Bosons at fillings 1, 3/2 and 20 of the lowest Landau level, with bare Coulomb repulsion and a contact force

Spinless bosons on the infinite plane are confined to the lowest Landau level, with ν particles per flux quantum. Lengths are in magnetic lengths. The pair potential is v(r) = 0.5 × 1/r, with transform v̂(k) = 0.5 × 2π/k. A contact force adds the pseudopotential V₀ = 1. We bound ε, the least interaction energy per particle less the uniform mean field, in this projected model.

Bounds are rounded outwards: lower ones and their terms down, and upper ones (the trial states' energies) up. Gaps and percentages come from the printed numbers.

The guiding centres Rⱼ have a structure factor s = ⟨|Σⱼ exp(ik·Rⱼ)|²⟩/N ≥ 0, averaged over angles and without the mean density's peak. Write x = k² and [f] = ∫s f exp(−x/2) dx. A particle has on average aₘ = 2ν − 2(−1)ᵐ + [Lₘ] ≥ 0 partners of relative angular momentum m, with Laguerre's Lₘ(x). The statistics make aₘ = 0 for odd m. With U = 1 + v̂/(4π), ε = ε₀ + [U]/2, where ε₀ = −½∫U exp(−x/2) dx = −1.314, rounded down. Since s ≥ 0, any W ≤ U has [W] ≤ [U]. A certificate is a W whose moment the constraints bound from below. Interval arithmetic proves each inequality for all x > 0.

ν = 1.
W = −0.196L₁ + 0.025L₃ = −0.171 + 0.121x + 0.075x²/2 − 0.025x³/6 ≤ U

x | 0.5 | 1 | 2 | 4 | 7.4 | 10 | 15
U | 1.354 | 1.250 | 1.177 | 1.125 | 1.092 | 1.079 | 1.065
W | −0.102 | −0.017 | 0.188 | 0.646 | 1.089 | 0.622 | −3.981

So [W] = 0.342 + 0.342ν, and ε ≥ −1.314 + 0.342 = −0.972.

ν = 3/2. Use the same certificate.

So [W] = 0.342 + 0.342ν, and ε ≥ −1.314 + 0.427 = −0.887.

ν = 20. Use the same certificate.

So [W] = 0.342 + 0.342ν, and ε ≥ −1.314 + 3.591 = 2.277.

From above, a condensate with one vortex in each cell of area 2π has ε = νΣU(G²) exp(−G²/2), over nonzero reciprocal vectors. The triangular lattice's first shells, of six each, have G² = 4π/√3 times 1, 3 and 4, where U = 1.093, 1.054 and 1.046. The table sums all shells, unrounded.

State | ν = 1 | ν = 3/2 | ν = 20
triangular vortex lattice | 0.18 | 0.27 | 3.49
square vortex lattice | 0.20 | 0.30 | 3.97

Optimized lower bounds follow, first from the pair constraints up to a given m, and last with one group of them left out.

Constraints | ν = 1 | ν = 3/2 | ν = 20 | Time
s ≥ 0 alone | −1.32 | −1.32 | −1.32 | –
m ≤ 1 | −1.32 | −1.32 | −1.32 | 0.03 s
m ≤ 3 | −0.98 | −0.89 | 2.28 | 0.04 s
m ≤ 5 | −0.93 | −0.85 | 2.37 | 0.05 s
m ≤ 7 | −0.93 | −0.85 | 2.37 | 0.07 s
m ≤ 11 | −0.93 | −0.84 | 2.38 | 0.07 s
m ≤ 15 | −0.93 | −0.84 | 2.38 | 0.09 s
m ≤ 19 | −0.92 | −0.84 | 2.38 | 0.1 s
m ≤ 19 without the statistics' zeros | −1.32 | −1.32 | −1.32 | –
m ≤ 19 without aₘ ≥ 0 | −0.97 | −0.88 | 2.34 | –

With gaps relative to |ε₀|:
At ν = 1, −0.92 ≤ ε ≤ 0.18 (84%).
At ν = 3/2, −0.84 ≤ ε ≤ 0.27 (84%).
At ν = 20, 2.38 ≤ ε ≤ 3.49 (84%).

The first amplitudes at the relaxations' optima are uncertified, and 0 means under 0.0005.

m | 0 | 2 | 4 | 6
pseudopotential Vₘ | 1.44 | 0.166 | 0.121 | 0.100
ν = 1: aₘ with pair constraints | 0.72 | 7.38 | 0 | 4.36
in the best trial state | 2.32 | 6.13 | 0 | 8.57
ν = 3/2: aₘ with pair constraints | 1.87 | 10.47 | 0 | 8.32
in the best trial state | 3.48 | 9.20 | 0 | 12.86
ν = 20: aₘ with pair constraints | 44.77 | 123.97 | 0 | 165.88
in the best trial state | 46.38 | 122.63 | 0 | 171.42